Weighted clusters for the spin-1 Heisenberg model in a field on a bond-depleted checkerboard lattice, J = (1, 1), h = 4

Spins 1 sit on an infinite checkerboard lattice with 1/3 of its bonds removed. Its 2D cell has four sites (A1 to A4), and A4(−1,0) is A4 shifted by (−1,0) cells. Each cell's eight bonds form two symmetry classes:
class 1, J₁ = 1: A1–A2, A1–A3, A2–A4, A3–A4 (making squares)
class 2, J₂ = 1: A1–A4(−1,0), A1–A4(0,1), A2–A3(−1,0), A2–A3(0,−1) (making chains)
H = Σ J Sᵢ·Sⱼ − h Σ Sᶻᵢ counts each bond once, with h = 4 and ħ = 1. Bound the ground-state energy per site, e.

Bounds are rounded outwards (lower ones down, upper ones up), and a tiny safety margin can shift even round values. Unless stated otherwise, gaps and percentages come from the printed numbers.

Let c₁, c₂ be the means of ⟨S·S⟩ over each class and m that of ⟨Sᶻ⟩ over the sites. Then e = c₁ + c₂ − 4m. Let each bond take the field |J| from each end. One bond has S·S = −2, −1, 1 at total spin 0, 1, 2, and its lowest levels there are −2, −2, −1. Term by term, e ≥ −2 × 2 = −4.0000.

Any state bounds e from above. These repeat a unit along the given cell vectors, perhaps with commuting or disjoint gates on top, so that interval arithmetic can evaluate them on the infinite lattice.
optimized unit | repeated by | e ≤
eight unentangled spins | (1,1) (1,−1) | −3 + 10⁻⁶
eight spins with 16 commuting gates exp(−iθSᶻSᶻ), one a bond, in local axes | (1,1) (1,−1) | −3.1476
three 8-site clusters | (2,0) (1,−3) | −3.1037
three 8-site clusters joined by eight 3-site gates | (2,0) (1,−3) | −3.1635

For Anderson's cluster bound, spread one cell's total couplings, 4 for c₁, 4 for c₂ and −16 for m, over the matching terms in a cluster, to make an operator W. Averaged over its symmetry copies, ⟨W⟩ = 4e in the ground state, so e ≥ λ/4 for its lowest eigenvalue λ. The weights can be tuned, and other terms added with weights that cancel over equivalent places, since neither changes that average. These are five of 35 clusters tried with tuned weights, each the best trade-off of bound and simplicity in its size range, except III, picked as a weaker contrast:
I, A1 with its four neighbours: A1, A2, A3, A4(−1,0), A4(0,1)
II, A1 with its four neighbours and one further site: A1, A2, A3, A4, A4(−1,0), A4(0,1)
III, a class-1 bond with two of its six neighbours and two further sites: A1, A2, A3(0,−1), A4(0,1), A1(1,1), A2(1,−1)
IV, A1 with its four neighbours and two further sites: A1, A2, A3, A4(−1,0), A4(0,1), A2(0,1), A3(−1,0)
V, A1 with its four neighbours and four further sites: A1, A2, A3, A4(−1,0), A4(0,1), A2(0,1), A3(−1,0), A2(−1,0), A3(0,1)

The table has certified lower bounds on e, with the number of free weights in brackets. The gap is from a row's best bound to the best trial state's energy, relative to that energy's magnitude, 3.1635.
cluster | sites | bonds by class | equal weights | tuned weights | added one- and two-site terms | added three-site terms | gap | seconds
I | 5 | 2+2 | −4.9001 | −3.3722 (2) | −3.3565 (7) | none free | 6.1% | 0.5
II | 6 | 4+2 | −4.1538 | −3.3511 (4) | −3.3221 (20) | −3.3209 (44) | 5.0% | 2
III | 6 | 1+4 | −4.2631 | −3.5292 (3) | −3.5201 (12) | −3.5200 (16) | 11% | 0.8
IV | 7 | 4+4 | −3.5690 | −3.3363 (5) | −3.3028 (26) | −3.3014 (68) | 4.4% | 9
V | 9 | 6+4 | −3.6644 | −3.3029 (7) | −3.2711 (50) | not run | 3.4% | 46
On V, tuned weights close 72% of the gap from −3.6644 and added one- and two-site terms 6.3%. The 5 sites of I beat the 6 of III by 0.1635.

Number the sites of V from 1 to 9. Each row's terms share its weight evenly.
for | terms | equal weight | mean in a ground state of that W | tuned weight
c₁ | 1–2, 1–3 | 4/3 | −0.917 | 2.5
c₁ | 4–7, 5–6 | 4/3 | −1.094 | 0.79
c₁ | 4–8, 5–9 | 4/3 | −0.297 | 0.71
c₂ | 1–4, 1–5 | 2 | −1.246 | 3.52
c₂ | 2–7, 3–6 | 2 | −0.990 | 0.48
m | 1 | −16/9 | 0.065 | −6.55
m | 2, 3 | −32/9 | 0.488 | −2.75
m | 4, 5 | −32/9 | 0.236 | −5.03
m | 6, 7 | −32/9 | 0.339 | −1.13
m | 8, 9 | −32/9 | 0.904 | −0.54
Equal weights let m be 0.065 on site 1 but 0.904 on the equivalent site 8. Tuning gives these two terms the weights −6.6 and −0.27, and both means become 0.438 in a mixture of the tuned W's lowest states. For total Sᶻ = 2, 3, 4, 5, 6, W's lowest levels are −13.1173, −13.2112, −13.2114, −13.0895, −12.7901, and no other sector goes below the least of them. With these rounded weights, interval Cholesky factorization proves W ≥ −13.2115, so e ≥ −3.3029.

That optimum still tells apart operators that the lattice makes equivalent. Added terms equalize the sets (a), (b) and (c) in turn, each the best of up to four tried, using six of the 43 further free weights.
set | added terms | mean just before its turn | weight
(a) | SˣSˣ + SʸSʸ on 1–6, 1–7 | 0.733 | −0.7
(a) | SˣSˣ + SʸSʸ on 2–4, 3–5 | 0.815 | 0.7
(b) | SˣSˣ + SʸSʸ on 1–8, 1–9 | 0.718 | −0.7
(b) | SˣSˣ + SʸSʸ on 2–5, 3–4 | 0.811 | 0.7
(c) | (Sᶻ₁)² | 0.623 | 1.1
(c) | (Sᶻ₂)², (Sᶻ₃)² | 0.568 | −0.4
(c) | (Sᶻ₄)², (Sᶻ₅)² | 0.581 | −0.3
(c) | (Sᶻ₆)², (Sᶻ₇)² | 0.579 | −0.2
(c) | (Sᶻ₈)², (Sᶻ₉)² | 0.565 | −0.2
The ten earlier weights are now 3.4, 0.4, 0.2, 3.7, 0.3, −8.7, −2.7, −3.5, −0.8, −0.3. With this rounding, W ≥ −13.1230, so e ≥ −3.2808, a gain of 0.0221. With unrounded weights, the three steps bring 40%, 32% and 28% of the gain. The table's −3.2711 comes from a separate certificate, with all 50 free weights tuned to seven decimals.

The best lower bound is the table's entry for V with added one- and two-site terms, whose certificate isn't printed. So −3.2711 ≤ e ≤ −3.1635, which is 0.1635 to 0.2711 below the unentangled state's −3. Diagonalizing 8 sites with periods (1,0) (0,2) gives an uncertified −2.5443, which the upper bound rules out for the infinite lattice.
uncertified mean | optimum of cluster V | best trial state | difference × coefficient in e
c₁ | −0.7404 | −0.6833 | 0.0571
c₂ | −0.7551 | −0.6904 | 0.0647
m | 0.4439 | 0.4475 | −0.0144
The last column adds up to 0.1074, which differs from cluster V's gap of 0.1076 owing to rounding.

Retuning cluster IV, without added terms, at other values of h gives these bounds, beside its uncertified means:
h | e ≥ | c₁ | c₂ | m
1 | −2.5497 | −1.22 | −1.22 | 0.10
2 | −2.7021 | −1.15 | −1.15 | 0.20
3 | −2.9634 | −1.03 | −1.03 | 0.30
5 | −3.8179 | −0.48 | −0.48 | 0.57
6 | −4.4192 | −0.12 | −0.12 | 0.70
8 | −6.0001 | 0.67 | 0.67 | 0.92
Used as a trial state at another h, the original ground state has energy e + (−m)(h − 4), which can't be below that row's bound. Since e ≤ −3.1635, h = 6 gives m ≤ (−4.4192 + 3.1635)/(−2) ≤ 0.628 and h = 2 gives m ≥ (−2.7021 + 3.1635)/2 ≥ 0.230.